Mean-field theory and entanglement in a compass model in a field on an open chain of four sites

Each site has a spin ½ with Pauli matrices X, Y, Z, and a string is a product of these. Is the lowest energy of a product of single-site states also a lower bound on the lowest eigenvalue E₀?
  (a) H = −2X₁X₂ − 2Z₂Z₃ − 2X₃X₄ − Y₁ − Y₂ − Y₃ − Y₄
  (b) H = −X₁X₂ − 3Z₂Z₃ − 3X₃X₄ − 2X₁ − X₂ − X₃ − X₄
  (c) H = 3X₁X₂ − 2Z₂Z₃ + 3X₃X₄ − Z₁ − Z₂ − Z₃ − Z₄

Bounds are rounded outwards (lower ones down, upper ones up). Percentages come from the rounded numbers as printed.

(a) Such a product, with Bloch vectors (xᵢ, yᵢ, zᵢ), has the energy E = −2x₁x₂ − 2z₂z₃ − 2x₃x₄ − y₁ − y₂ − y₃ − y₄. Each vector has length at most 1, so with one Lagrange multiplier for each site,
  L = 2(x₁² + y₁²) + 2(x₂² + y₂² + z₂²) + 2(x₃² + y₃² + z₃²) + 2(x₄² + y₄²) ≤ 8,
and completing the squares gives
  2E + L + 2 = 2(x₁ − x₂)² + 2(x₃ − x₄)² + 2(z₂ − z₃)² + (1/2)(2y₁ − 1)² + (1/2)(2y₂ − 1)² + (1/2)(2y₃ − 1)² + (1/2)(2y₄ − 1)².
So every product of single-site states, and every mixture of them, has E ≥ −(8 + 2)/2 = −5.

Now allow entanglement, and start from the state with Y₁ = Y₂ = Y₃ = Y₄ = 1. With c = cos θ and s = sin θ, U = exp(iθG/2) has U†PU = cP + i·sPG if P anticommutes with G. Apply U in turn for
  G = X₂Z₃, c₁ = 21/29, s₁ = −20/29
  G = X₃Z₄, c₂ = 4/5, s₂ = 3/5
  G = Z₁X₂, c₃ = 4/5, s₃ = 3/5
Only products of the fixed strings have nonzero means in the starting state, so ⟨X₁X₂⟩ = s₃ = 3/5, ⟨Z₂Z₃⟩ = −s₁c₂c₃ = 64/145, ⟨X₃X₄⟩ = s₂ = 3/5, ⟨Y₁⟩ = c₃ = 4/5, ⟨Y₂⟩ = c₁c₃ = 84/145, ⟨Y₃⟩ = c₁c₂ = 84/145, ⟨Y₄⟩ = c₂ = 4/5. This gives ⟨H⟩ = −2·(3/5) − 2·(64/145) − 2·(3/5) − 4/5 − 84/145 − 84/145 − 4/5 = −876/145 ≤ −6.0413. That is 21% deeper than the bound on products. So mean-field theory gives no lower bound, and every ground state is entangled.

On any set of mutually anticommuting strings P, Σ⟨P⟩² ≤ 1, because the operator Σ⟨P⟩P has the mean Σ⟨P⟩² and squares to that same number. These inequalities can be added with weights. The weighted sets
  2 × {X₁X₂, Y₁}
  3 × {X₁X₂, Z₂Z₃, Y₂}
  3 × {Z₂Z₃, X₃X₄, Y₃}
  2 × {X₃X₄, Y₄}
add up to 5⟨X₁X₂⟩² + 6⟨Z₂Z₃⟩² + 5⟨X₃X₄⟩² + 2⟨Y₁⟩² + 3⟨Y₂⟩² + 3⟨Y₃⟩² + 2⟨Y₄⟩² ≤ 10. By Cauchy–Schwarz, with each squared coupling divided by its coefficient in that sum,
  ⟨H⟩² ≤ 10·(4/5 + 4/6 + 4/5 + 1/2 + 1/3 + 1/3 + 1/2) = 118/3,
so all states have ⟨H⟩ ≥ −6.2717.

Hence −6.2717 ≤ E₀ ≤ −6.0413, a gap of 3.8% of the trial energy's depth below the spectrum's mean (at 0). Numerically (uncertified) E₀ ≈ −6.1554, so the lower bound has 50% of the slack.

(b) Here E = −x₁x₂ − 3z₂z₃ − 3x₃x₄ − 2x₁ − x₂ − x₃ − x₄. With
  L = 3x₁² + 3(x₂² + z₂²) + 5(x₃² + z₃²) + 4x₄² ≤ 15,
we have
  2E + L + 329/88 = 3(z₂ − z₃)² + 2z₃² + (1/3)(3x₁ − x₂ − 2)² + (1/24)(8x₂ − 5)² + (1/4)(−3x₃ + 4x₄ − 1)² + (1/44)(11x₃ − 7)².
So every product of single-site states has E ≥ −(15 + 329/88)/2 = −1649/176 ≥ −9.3694.

Now allow entanglement, and take these blocks side by side (unnormalized, with Z = 1 on ↑):
  |↑⟩ + |↓⟩ on site 1, with ⟨X₁⟩ = 1
  5|↑↑⟩ + 3|↑↓⟩ + 3|↓↑⟩ + 5|↓↓⟩ on sites 2 and 3, with ⟨X₂⟩ = ⟨X₃⟩ = 15/17, ⟨Z₂Z₃⟩ = 8/17
  |↑⟩ + |↓⟩ on site 4, with ⟨X₄⟩ = 1
A term's mean is the product of its parts' means in the blocks. This gives ⟨H⟩ = −15/17 − 3·(8/17) − 3·(15/17) − 2 − 15/17 − 15/17 − 1 = −165/17 ≤ −9.7058. That is 3.6% deeper than the bound on products, so the ground state is entangled.

The weighted sets
  2 × {X₁}
  1 × {X₁X₂, Z₂Z₃}
  1 × {Z₂Z₃, X₂}
  1 × {Z₂Z₃, X₃}
  1 × {X₄}
  3 × {Z₂Z₃, X₃X₄}
add up to ⟨X₁X₂⟩² + 6⟨Z₂Z₃⟩² + 3⟨X₃X₄⟩² + 2⟨X₁⟩² + ⟨X₂⟩² + ⟨X₃⟩² + ⟨X₄⟩² ≤ 9. By Cauchy–Schwarz,
  ⟨H⟩² ≤ 9·(1 + 9/6 + 9/3 + 4/2 + 1 + 1 + 1) = 189/2,
so all states have ⟨H⟩ ≥ −3√42/2 ≥ −9.7212.

Hence −9.7212 ≤ E₀ ≤ −9.7058, a gap of 0.16% of the trial energy's depth below the spectrum's mean (at 0). Numerically E₀ ≈ −9.7082, so the lower bound has 84% of the slack.

(c) Here E = 3x₁x₂ − 2z₂z₃ + 3x₃x₄ − z₁ − z₂ − z₃ − z₄. With
  L = 3(x₁² + z₁²) + 4(x₂² + z₂²) + 4(x₃² + z₃²) + 3(x₄² + z₄²) ≤ 14,
we have
  2E + L + 5/3 = 3(x₁ + x₂)² + x₂² + 3(x₃ + x₄)² + x₃² + (1/3)(3z₁ − 1)² + (1/3)(3z₄ − 1)² + (1/4)(4z₂ − 2z₃ − 1)² + (3/4)(2z₃ − 1)².
So every product of single-site states has E ≥ −(14 + 5/3)/2 = −47/6 ≥ −7.8334.

Now allow entanglement, and take these blocks side by side:
  3|↑↑⟩ − |↓↓⟩ on sites 1 and 2, with ⟨Z₁⟩ = ⟨Z₂⟩ = 4/5, ⟨X₁X₂⟩ = −3/5
  3|↑↑⟩ − |↓↓⟩ on sites 3 and 4, with ⟨Z₃⟩ = ⟨Z₄⟩ = 4/5, ⟨X₃X₄⟩ = −3/5
This gives ⟨H⟩ = 3·(−3/5) − 2·(4/5)·(4/5) + 3·(−3/5) − 4/5 − 4/5 − 4/5 − 4/5 = −8.08. That is 3.1% deeper than the bound on products, so the ground state is entangled.

The weighted sets
  1 × {X₁X₂, Z₁}
  1 × {X₁X₂, Z₂}
  1 × {X₁X₂, Z₂Z₃}
  1 × {Z₂Z₃, X₃X₄}
  1 × {X₃X₄, Z₃}
  1 × {X₃X₄, Z₄}
add up to 3⟨X₁X₂⟩² + 2⟨Z₂Z₃⟩² + 3⟨X₃X₄⟩² + ⟨Z₁⟩² + ⟨Z₂⟩² + ⟨Z₃⟩² + ⟨Z₄⟩² ≤ 6. By Cauchy–Schwarz,
  ⟨H⟩² ≤ 6·(9/3 + 4/2 + 9/3 + 1 + 1 + 1 + 1) = 72,
so all states have ⟨H⟩ ≥ −6√2 ≥ −8.4853.

Hence −8.4853 ≤ E₀ ≤ −8.08, a gap of 5.0% of the trial energy's depth below the spectrum's mean (at 0). Numerically E₀ ≈ −8.1491, so the lower bound has 83% of the slack.